A particle in a polyomino of 17 squares

· · A · · ·
· · B C D E
· · F G H ·
I · J K L ·
M N O P Q ·

A to Q are unit squares. Bound the lowest eigenvalue λ of the continuum −∇² in the lettered region, with ψ = 0 on its walls. How is the kinetic energy shared between the directions?

Bounds, including the ranges in percent, are rounded outwards (lower ones down, upper ones up). Gaps and those ranges come from the printed bounds.

Enlarging the region lowers λ, so the enclosing 6×5 box gives λ ≥ π²(1/36 + 1/25) ≥ 0.6689. Rounding it into a disc of the same area 17 also lowers it (Faber–Krahn), so λ ≥ 2.4048²π/17 ≥ 1.068. Along a wall-to-wall chord of length ℓ, the kinetic energy is at least π²/ℓ² per unit probability. Summed over the axis-parallel chords through a point, 1/ℓ² is 1/25 + 1/25 = 2/25 in O; 1/25 + 1/16 = 41/400 in B, P and Q; 1/16 + 1/16 = 1/8 in C and D; 1/25 + 1/9 = 34/225 in F and J; 1/16 + 1/9 = 25/144 in G, H, K and L; 1/25 + 1/4 = 29/100 in M; and no less in A, E, I and N. So λ ≥ 2π²/25 ≥ 0.7895.

The inscribed 3×4 rectangle BCDFGHJKLOPQ gives λ ≤ 25π²/144 ≤ 1.714. A better trial state mixes the normalized ground states of four rectangles, each extended by zero: u₁ on BCDFGHJKLOPQ (3×4, level 1.714), u₂ on ABFJO (1×5, level 10.27), u₃ on MNOPQ (5×1, level 10.27) and u₄ on BCDE (4×1, level 10.49). Where they overlap, (∫uᵢuⱼ, ∫∇uᵢ·∇uⱼ) is (0.332, 0.497) for u₁u₂; (0.175, 0.178) for u₁u₃; (0.213, 0.264) for u₁u₄; (0.0983, 0.0777) for u₂u₃; (0.109, 0.111) for u₂u₄. These are rounded to the safe side, and ψ = 100u₁ + u₂ + u₃ + u₄ has ∫ψ² ≥ 10147.4146 and ∫|∇ψ|² ≤ 17359.2074, so λ ≤ 1.711.

Hersch's method gives each shared edge its own number p, and adds p∫ψ² over that edge to the energy on one side and −p∫ψ² on the other, which changes nothing in total. Each square then separates into intervals with these Robin coefficients at their ends (∞ at walls), and λ is at least the lowest square's level. The table gives each interval's two coefficients and its ground state, with rounded constants and coordinates measured within the square, and adds up the exact levels, each rounded down.

square | x ends: ground state | y ends: ground state | level ≥
A | (∞, ∞): sin(πx) | (−2.88, ∞): sinh(2.86(1−y)) | 9.869 − 8.187 = 1.682
B | (∞, −0.4): sin(1.26x) | (−0.71, 2.88): sin(0.269(1−y) + 0.093) | 1.598 + 0.072 = 1.670
C | (0.4, 0.54): cos(0.931x − 0.41) | (−0.72, ∞): sin(0.891(1−y)) | 0.867 + 0.794 = 1.661
D | (−0.54, 2.88): sin(0.660(1−x) + 0.23) | (−0.55, ∞): sin(1.11(1−y)) | 0.435 + 1.234 = 1.669
E | (−2.88, ∞): sinh(2.86(1−x)) | (∞, ∞): sin(πy) | −8.187 + 9.869 = 1.682
F | (∞, −0.61): sin(1.04x) | (0.01, 0.71): cos(0.763y − 0.013) | 1.082 + 0.581 = 1.663
G | (0.61, 0.57): cos(1.04x − 0.53) | (0.01, 0.72): cos(0.767y − 0.013) | 1.072 + 0.588 = 1.660
H | (−0.57, ∞): sin(1.09(1−x)) | (0.02, 0.55): cos(0.697y − 0.029) | 1.184 + 0.485 = 1.669
I | (∞, ∞): sin(πx) | (−2.88, ∞): sinh(2.86(1−y)) | 9.869 − 8.187 = 1.682
J | (∞, −0.56): sin(1.10x) | (0.56, −0.01): cos(0.677y − 0.69) | 1.209 + 0.457 = 1.666
K | (0.56, 0.61): cos(1.03x − 0.50) | (0.78, −0.01): cos(0.775y − 0.79) | 1.063 + 0.601 = 1.664
L | (−0.61, ∞): sin(1.04(1−x)) | (0.79, −0.02): cos(0.771y − 0.80) | 1.082 + 0.595 = 1.677
M | (∞, −2.13): sinh(2.06x) | (∞, 2.88): sin(2.44y) | −4.253 + 5.948 = 1.695
N | (2.13, −2.86): cosh(2.86x + 0.96) | (∞, ∞): sin(πy) | −8.196 + 9.869 = 1.673
O | (2.86, −0.53): sin(0.672x + 0.23) | (∞, −0.56): sin(1.10y) | 0.452 + 1.209 = 1.661
P | (0.53, 0.62): cos(1.02x − 0.48) | (∞, −0.78): sin(0.795y) | 1.046 + 0.631 = 1.677
Q | (−0.62, ∞): sin(1.03(1−x)) | (∞, −0.79): sin(0.777y) | 1.057 + 0.604 = 1.661

Hence λ ≥ 1.660, set by G. Subdividing tightens this. Each row below uses the optimal p on its grid for the lower bound, and Rayleigh–Ritz with piecewise biquadratic functions for the upper one. Graded parts grow as 1:3:5:… from both ends.

parts per side | numbers p | functions | lower | upper | gap/upper | time
1 | 22 | 45 | 1.666 | 1.694 | 1.7% | 5 ms
2 equal | 112 | 225 | 1.673 | 1.688 | 0.89% | 20 ms
4 equal | 496 | 993 | 1.6797 | 1.6861 | 0.38% | 40 ms
8 equal | 2080 | 4161 | 1.6828 | 1.6856 | 0.17% | 0.2 s
8 graded | 2080 | 4161 | 1.6840 | 1.6854 | 0.083% | 0.2 s
16 graded | 8512 | 17025 | 1.68493 | 1.68531 | 0.023% | 1.1 s

The certificate's 1.660 closes 96% of the gap between Faber–Krahn's 1.068 and the upper bound 1.68531.

Let T be the ground state's kinetic energy along the x axis. Multiplying that term by t is the same as dividing lengths along the axis by √t, and the new level is at most 1.68531 + (t − 1)T.

t | lower | upper | hence
0.25 | 0.86955 | 0.86993 | T ≤ 1.09
0.64 | 1.2972 | 1.2978 | T ≤ 1.08
0.81 | 1.4807 | 1.4813 | T ≤ 1.08
1.21 | 1.9090 | 1.9098 | T ≥ 1.06
1.44 | 2.1535 | 2.1545 | T ≥ 1.06
4 | 4.8097 | 4.8132 | T ≥ 1.04

With 1.68493 ≤ λ ≤ 1.68531, T is 62% to 65% of λ along x (the best trial state has 63.6%).